XY star of five spins with a uniform cavity mode

With Pauli matrices X, Y, Z, and no cut-off on the quanta, whose energy is the unit,
H = h + a†a + gV(a + a†), g = 0.4,
h = 0.25(X₁ + X₂ + X₃ + X₄ + X₅) + X₁X₂ + Y₁Y₂ + X₁X₃ + Y₁Y₃ + X₁X₄ + Y₁Y₄ + X₁X₅ + Y₁Y₅,
V = X₁ + X₂ + X₃ + X₄ + X₅.
Enclose the lowest energy E.

Bounds are rounded outwards (lower ones down, upper ones up). Gaps come from the printed numbers.

h has the lowest level −5.511. With |A|² = A†A, dropping |a + gV|² leaves h − 0.16V² ≥ −6.899, where
V² = 5 + 2(X₁X₂ + X₁X₃ + X₁X₄ + X₁X₅ + X₂X₃ + X₂X₄ + X₂X₅ + X₃X₄ + X₃X₅ + X₄X₅).
The bound ignores the commutators
C = [h, V] = −2i(Y₁Z₂ + Z₁Y₂ + Y₁Z₃ + Z₁Y₃ + Y₁Z₄ + Z₁Y₄ + Y₁Z₅ + Z₁Y₅),
D = [V, C] = −8(Y₁Y₂ − Z₁Z₂ + Y₁Y₃ − Z₁Z₃ + Y₁Y₄ − Z₁Z₄ + Y₁Y₅ − Z₁Z₅),
C†C = 32 + 8(X₁X₂ + X₁X₃ + X₁X₄ + X₁X₅ + Y₂Y₃ + Z₂Z₃ + Y₂Y₄ + Z₂Z₄ + Y₂Y₅ + Z₂Z₅ + Y₃Y₄ + Z₃Z₄ + Y₃Y₅ + Z₃Z₅ + Y₄Y₅ + Z₄Z₅).

Eigenstates have ⟨[H, Va]⟩ = ⟨(C − V)a − gV²⟩ = 0. Adding cg times this and its adjoint turns the square into |a + g(1 − c)V − gcC|², and leaves h − g²[(1 + c²)V² − c(1 − c)D + c²C†C]. Its lowest level, a lower bound on E for any c, is at least −6.889 at c = 0.02, −6.885 at 0.03, −6.881 at 0.05, −6.885 at 0.1 and −6.909 at 0.15 (near the best of eleven values tried, 20 ms in all). For c = 0.05 the operator is
h − 0.1604V² + 0.0076D − 0.0004C†C = −0.8148 + 0.25(X₁ + X₂ + X₃ + X₄ + X₅) + 0.676(X₁X₂ + X₁X₃ + X₁X₄ + X₁X₅) + 0.9392(Y₁Y₂ + Y₁Y₃ + Y₁Y₄ + Y₁Y₅) + 0.0608(Z₁Z₂ + Z₁Z₃ + Z₁Z₄ + Z₁Z₅) − 0.3208(X₂X₃ + X₂X₄ + X₂X₅ + X₃X₄ + X₃X₅ + X₄X₅) − 0.0032(Y₂Y₃ + Z₂Z₃ + Y₂Y₄ + Z₂Z₄ + Y₂Y₅ + Z₂Z₅ + Y₃Y₄ + Z₃Z₄ + Y₃Y₅ + Z₃Z₅ + Y₄Y₅ + Z₄Z₅).

The adiabatic bound works with the coordinate q = (a + a†)/2 instead. The zero-point energy of an oscillator of frequency κ gives a†a ≥ (1 − κ²)q² − (1 − κ)/2, and what is left can be minimized at each q. The lowest level of h + 0.8qV is concave in q, so it lies above its chords, and its slope is at most 4 in size. At q = −2.4, −2, …, 2.4 it is at least −9.667, −8.715, −7.767, −6.825, −5.901, −5.05, −5.511, −6.418, −7.354, −8.3, −9.25, −10.203, −11.158. With κ = 0.15 the worst piece is −5.45 − 2.375q + 0.9775q² − 0.425, at q ≈ 1.215, so E ≥ −7.318. A finer and wider grid gives −7.317 at κ = 0.15, and a coherent state at q = 1.2 gives E ≤ −6.859.

Ritz gives −6.255 with 1 quantum, −6.594 with 2, −6.824 with 4 and −6.86281 with 8. From below, E ≥ x if every 32×32 pivot Fₙ = h + n − x − (n + 1)g²VFₙ₊₁⁻¹V is positive, where a completed square shows Fₙ ≥ n/2 for large n. With that and Ritz at 29 quanta, E is in [−6.8629266, −6.8629265] (70 ms). Relative to the shift from h's level (≈ 1.35) the gaps are 2.7% (square), 1.3% (commutator) and 34% (adiabatic).

uncertified means | h | V² | D | C†C
lowest level at c = 0 | −5.49 | 8.79 | 3.78 | 12.78
at c = 0.05 | −5.48 | 8.85 | 3.17 | 11.68
Ritz state, with ⟨a†a⟩ ≈ 1.4 | −5.46 | 8.91 | 2.38 | 10.67

As g varies, with the lower bounds on the left:
g | square | commutator (c) | adiabatic (κ) | E | coherent state
0.1 | −5.596 | −5.594 (0.1) | −5.812 (0.7) | [−5.590, −5.589] | −5.586
0.2 | −5.853 | −5.845 (0.1) | −6.187 (0.45) | [−5.833, −5.832] | −5.826
0.3 | −6.286 | −6.273 (0.1) | −6.677 (0.25) | [−6.255, −6.254] | −6.249
0.4 | −6.899 | −6.881 (0.05) | −7.317 (0.15) | [−6.863, −6.862] | −6.859
0.6 | −8.671 | −8.650 (0.05) | −9.117 (0.1) | [−8.636, −8.635] | −8.632
0.8 | −13.641 | −13.497 (0.03) | −13.946 (0) | [−13.451, −13.450] | −13.444